Positive kernels for the spin-½ chain with Ising couplings 1/r³, short-range XX bonds and short-range Ising bonds

Each site n ∈ ℤ has a spin Sₙ of length ½ (ħ = 1), and

H = Σₙ Σᵣ J(r) SᶻₙSᶻₙ₊ᵣ + Σₙ [SˣₙSˣₙ₊₁ + SʸₙSʸₙ₊₁ − 0.5 SᶻₙSᶻₙ₊₁],

with J(r) = 1/r³ for every r ≥ 1. Bound the ground-state energy per site, e, with no cut-off on the range.

Bounds are rounded outwards (lower ones down, upper ones up), and each term of a lower bound, such as the self-energy, is rounded down. Gaps and percentages come from the printed numbers.

For a block of ℓ adjacent spins with total spin T, let Q(ℓ) = (Tᶻ)² ≥ 0. Summed over positions, it holds each pair at distance r < ℓ with weight 2(ℓ − r), and each (Sᶻₙ)² with weight ℓ. Since J = 1, 1/8, 1/27, 1/64, 1/125, 1/216, … is convex, the numbers a(ℓ) = [J(ℓ − 1) − 2J(ℓ) + J(ℓ + 1)]/2 are positive: a(4) ≈ 0.00689, a(5) ≈ 0.00213, a(6) ≈ 0.000828, a(7) ≈ 0.000376, …. Per site, the sum of a(ℓ)Q(ℓ) over ℓ ≥ 4 is ½G(0) (Sᶻₙ)² + Σᵣ G(r) SᶻₙSᶻₙ₊ᵣ, where G equals J for r ≥ 3 and continues inwards along a straight line, G(2) = 101/1728, G(1) = 23/288 and G(0) = 175/1728. G is called a positive kernel because this operator is nonnegative. Odd blocks have half-integer spin and Q ≥ 1/4, so it is even at least (1/4)[a(5) + a(7) + …] ≥ 0.0006.

Taking that operator out of H leaves J − G = 265/288 at r = 1 and 115/1728 at r = 2, the short-range terms, and the self-energy −(175/3456) (Sᶻₙ)² = −175/13824. Apart from that constant, this is the sum of the translates of

K = (121/576) (Sᶻ₁Sᶻ₂ + Sᶻ₂Sᶻ₃) + (115/1728) Sᶻ₁Sᶻ₃ + (1/2) (Sˣ₁Sˣ₂ + Sʸ₁Sʸ₂ + Sˣ₂Sˣ₃ + Sʸ₂Sʸ₃),

and so at least K's lowest level per site. The sectors of K begin at −0.4079 for total Sᶻ = ±½ (3 states) and 841/6912 ≈ 0.122 for ±3/2 (1). So e ≥ −0.4079 − 0.0127 + 0.0006 = −0.42.

A matrix-product state of bond dimension 24, with blocks of over 49 spins bounded piecewise by Cauchy–Schwarz, gives e ≤ −0.372. It has ⟨Q(4)⟩ = 0.32, ⟨Q(5)⟩ = 0.34, ⟨Q(6)⟩ = 0.35, ⟨Q(7)⟩ = 0.37 and ⟨Q(12)⟩ = 0.41. Its Σ a(ℓ)[⟨Q(ℓ)⟩ − min Q(ℓ)] over 4 ≤ ℓ ≤ 49 is 0.0029, which is 6% of the gap from −0.372 down to −0.42.

Using only blocks with ℓ ≥ 6 gives G(0), …, G(4) ≈ 0.0249, 0.0215, 0.0181, 0.0147, 0.01137, so J − G ≈ 0.9785, 0.1069, 0.0223, 0.0043. Sharing each remaining term unevenly among its copies on five spins gives

K = 0.05 Sᶻ₁Sᶻ₂ + 0.18925 Sᶻ₂Sᶻ₃ + 0.18925 Sᶻ₃Sᶻ₄ + 0.05 Sᶻ₄Sᶻ₅ + 0.05 Sᶻ₁Sᶻ₃ + 0.0069 Sᶻ₂Sᶻ₄ + 0.05 Sᶻ₃Sᶻ₅ + 0.01115 Sᶻ₁Sᶻ₄ + 0.01115 Sᶻ₂Sᶻ₅ + 0.0043 Sᶻ₁Sᶻ₅ + 0.2 (Sˣ₁Sˣ₂ + Sʸ₁Sʸ₂) + 0.3 (Sˣ₂Sˣ₃ + Sʸ₂Sʸ₃) + 0.3 (Sˣ₃Sˣ₄ + Sʸ₃Sʸ₄) + 0.2 (Sˣ₄Sˣ₅ + Sʸ₄Sʸ₅).

The sectors of K begin at −0.39025 for total Sᶻ = ±½, −0.261 for ±3/2 and 0.153 for ±5/2. So e ≥ −0.3903 − 0.0032 (self-energy) + 0.0001 (odd blocks) − 0.0001 (rounding of the couplings) = −0.3935.

Below, couplings that fit in a cluster are bounded by minimizing over density matrices with equal left and right marginals. The longer ones are each set to their least value, −0.25 J(r), or absorbed in a kernel that equals J at those distances. It is the straight line, or an optimized one that may hold any squares of weighted sums of 25 adjacent spins and reweight the odd blocks. A gap is the distance to −0.372 as a fraction of |e| ≈ 0.372.

spins | ΣJ beyond the cluster | bond by bond | gap | straight line | gap | optimized | gap | its time
3 | 0.077 | −0.437 | 17% | −0.420 | 13% | −0.420 | 13% | 0.1 s
4 | 0.040 | −0.433 | 16% | −0.420 | 13% | −0.420 | 13% | 0.2 s
5 | 0.024 | −0.399 | 7.3% | −0.393 | 5.6% | −0.393 | 5.6% | 0.2 s
6 | 0.016 | −0.398 | 7.0% | −0.393 | 5.6% | −0.393 | 5.6% | 0.3 s
7 | 0.012 | −0.387 | 4.0% | −0.384 | 3.2% | −0.384 | 3.2% | 0.5 s
8 | 0.0088 | −0.387 | 4.0% | −0.384 | 3.2% | −0.384 | 3.2% | 2 s

Altogether −0.384 ≤ e ≤ −0.372. The lower bound comes from the table's optimized entry for seven spins, by a separate certificate that is not printed. On eight spins the optimized kernel leaves a gap of 0.012, 1.3 times smaller than the 0.015 from bounding far bonds one by one. The kernels there, and the uncertified means of SᶻₙSᶻₙ₊ᵣ, are:

r | J | straight-line G | optimized G | mean with the optimized G | in the trial state
0 | – | 0.0066 | 0.0078 | – | –
1 | 1.0 | 0.0060 | 0.0074 | −0.123 | −0.119
2 | 0.13 | 0.0054 | 0.0069 | 0.019 | 0.017
3 | 0.037 | 0.0049 | 0.0062 | −0.027 | −0.019
4 | 0.016 | 0.0043 | 0.0053 | 0.012 | 0.007
5 | 0.0080 | 0.0037 | 0.0044 | −0.027 | −0.008
6 | 0.0046 | 0.0031 | 0.0035 | 0.019 | 0.004
7 | 0.0029 | 0.0025 | 0.0027 | −0.123 | −0.005